A particle in a polyiamond of 39 triangles

·· ·· ·· ·· ▼A ▲B ·· ·· ·· ·· ··
·· ·· ·· ▼C ▲D ▼E ▲F ▼G ▲H ▼I ··
·· ·· ▼J ▲K ▼L ▲M ▼N ▲O ▼P ▲Q ▼R
·· ▼S ▲T ▼U ▲V ▼W ▲X ▼Y ▲Z ▼a ▲b
▼c ▲d ▼e ▲f ▼g ▲h ▼i ▲j ▼k ·· ··
·· ·· ·· ·· ·· ▼l ▲m ·· ·· ·· ··

These equilateral triangles of side 1 are joined along their common edges. Bound the lowest eigenvalue λ₁ of the continuum −∇² with hard walls. How fast do the bounds converge?

Bounds are rounded outwards (lower ones down, upper ones up), and the tabulated levels μ are rounded down. Gaps and errors come from the printed numbers.

The area is 39√3/4, so Faber–Krahn gives λ₁ ≥ 1.075. Along the three lattice directions, chord lengths ℓ are at most (5, 5, 5) in O and Y; (5, 5, 4) in E, K, L, N, U, X, h and i; (5, 4, 4) in D, F, M, V, W and g. Each chord costs at least π²/ℓ², |∇ψ|² is 2/3 of the three squared derivatives' sum, and no triangle, listed or not, has a smaller Σ1/ℓ² than the first, so λ₁ ≥ (2π²/3)(1/25 + 1/25 + 1/25) ≥ 0.7895.

Crouzeix–Raviart functions are linear on each triangle and match only at edge midpoints. Their lowest level μ obeys μu = 16u − 4s, where s sums u over the other edges of an edge's two triangles. By Collatz–Wielandt, the largest s/u for any positive u on the 46 inner edges bounds μ from below:

edge | u | s | s/u ≤
AB | 8 | 29 | 3.625
BE | 29 | 8 + 46 + 52 = 106 | 3.656
CD | 29 | 46 + 60 = 106 | 3.656
DE | 46 | 29 + 29 + 60 + 52 = 170 | 3.696
DL | 60 | 29 + 46 + 64 + 84 = 223 | 3.717
EF | 52 | 29 + 46 + 42 + 74 = 191 | 3.674
FG | 42 | 52 + 74 + 30 = 156 | 3.715
FN | 74 | 52 + 42 + 92 + 87 = 273 | 3.690
GH | 30 | 42 + 21 + 46 = 109 | 3.634
HI | 21 | 30 + 46 = 76 | 3.620
HP | 46 | 30 + 21 + 72 + 48 = 171 | 3.718
JK | 34 | 64 + 59 = 123 | 3.618
KL | 64 | 60 + 34 + 59 + 84 = 237 | 3.704
KU | 59 | 34 + 64 + 49 + 71 = 218 | 3.695
LM | 84 | 60 + 64 + 92 + 96 = 312 | 3.715
MN | 92 | 74 + 84 + 96 + 87 = 341 | 3.707
MW | 96 | 84 + 92 + 88 + 92 = 356 | 3.709
NO | 87 | 74 + 92 + 72 + 84 = 322 | 3.702
OP | 72 | 46 + 87 + 84 + 48 = 265 | 3.681
OY | 84 | 87 + 72 + 85 + 67 = 311 | 3.703
PQ | 48 | 46 + 72 + 23 + 37 = 178 | 3.709
QR | 23 | 48 + 37 = 85 | 3.696
Qa | 37 | 48 + 23 + 44 + 22 = 137 | 3.703
ST | 22 | 49 + 30 = 79 | 3.591
TU | 49 | 59 + 22 + 30 + 71 = 182 | 3.715
Te | 30 | 22 + 49 + 16 + 23 = 110 | 3.667
UV | 71 | 59 + 49 + 88 + 67 = 263 | 3.705
VW | 88 | 96 + 71 + 67 + 92 = 326 | 3.705
Vg | 67 | 71 + 88 + 38 + 51 = 248 | 3.702
WX | 92 | 96 + 88 + 85 + 73 = 342 | 3.718
XY | 85 | 84 + 92 + 73 + 67 = 316 | 3.718
Xi | 73 | 92 + 85 + 53 + 40 = 270 | 3.699
YZ | 67 | 84 + 85 + 44 + 36 = 249 | 3.717
Za | 44 | 37 + 67 + 36 + 22 = 162 | 3.682
Zk | 36 | 67 + 44 + 21 = 132 | 3.667
ab | 22 | 37 + 44 = 81 | 3.682
cd | 5 | 16 | 3.200
de | 16 | 30 + 5 + 23 = 58 | 3.625
ef | 23 | 30 + 16 + 38 = 84 | 3.653
fg | 38 | 67 + 23 + 51 = 141 | 3.711
gh | 51 | 67 + 38 + 53 + 31 = 189 | 3.706
hi | 53 | 73 + 51 + 31 + 40 = 195 | 3.680
hl | 31 | 51 + 53 + 9 = 113 | 3.646
ij | 40 | 73 + 53 + 21 = 147 | 3.675
jk | 21 | 36 + 40 = 76 | 3.620
lm | 9 | 31 | 3.445

So μ ≥ 16 − 4×316/85 = 96/85, from XY. Liu's bound 1/λ₁ ≤ 1/μ + (0.1893h)² allows for what such functions miss on triangles of side h. With h = 1 it gives λ₁ ≥ 1.085. From above, take a continuous piecewise linear ψ with these values on the lattice with h = 1/2, where dots lie on the wall:

                 ·   ·   ·
                   ·   1   ·
             ·   ·   ·   3   ·   ·   ·   ·   ·
               ·   3   6   8   7   5   2   ·
         ·   ·   ·   9  13  14  12   8   ·   ·   ·
           ·   3   9  15  18  17  14   8   2   ·
     ·   ·   ·   9  15  19  20  17  12   6   ·
       ·   2   6  12  17  19  18  14   8   2   ·
 ·   ·   ·   4   8  12  15  15  12   7   ·   ·   ·
   ·   0   1   4   6   8   9   7   5   ·
     ·   ·   ·   ·   ·   3   ·   ·   ·
                       ·   1   ·
                         ·   ·   ·

With Σψ² = 6150 and Σψψ′ = 16715 over neighbouring pairs, λ₁ ≤ 32(18450 − 16715)/(18450 + 16715) ≤ 1.579. On finer meshes, the same two methods give:

h | edges | μ | lower | upper | gap/upper | time
1/2 | 209 | 1.3476 | 1.3315 | 1.5651 | 15% | 20 ms
1/4 | 886 | 1.40507 | 1.40066 | 1.48802 | 5.9% | 30 ms
1/8 | 3644 | 1.427883 | 1.42674 | 1.46082 | 2.3% | 0.1 s
1/16 | 14776 | 1.43711 | 1.43682 | 1.45054 | 0.95% | 1.4 s (also bounding λ₂ to λ₅)

Given λ₂ ≥ 3.23 from the last mesh, Lehmann–Goerisch with 4157 quartic functions narrows this to 1.443624 ≤ λ₁ ≤ 1.443681.

Against λ₁ ≈ 1.44365, halving h divides the lower bound's error by 2.61, 2.54 and 2.48 in turn, and the upper bound's by 2.74, 2.58 and 2.49. The widest corners are 300°, where ψ grows as r^(3/5), so the factor should tend to 2^(6/5) = 2.30 rather than 4.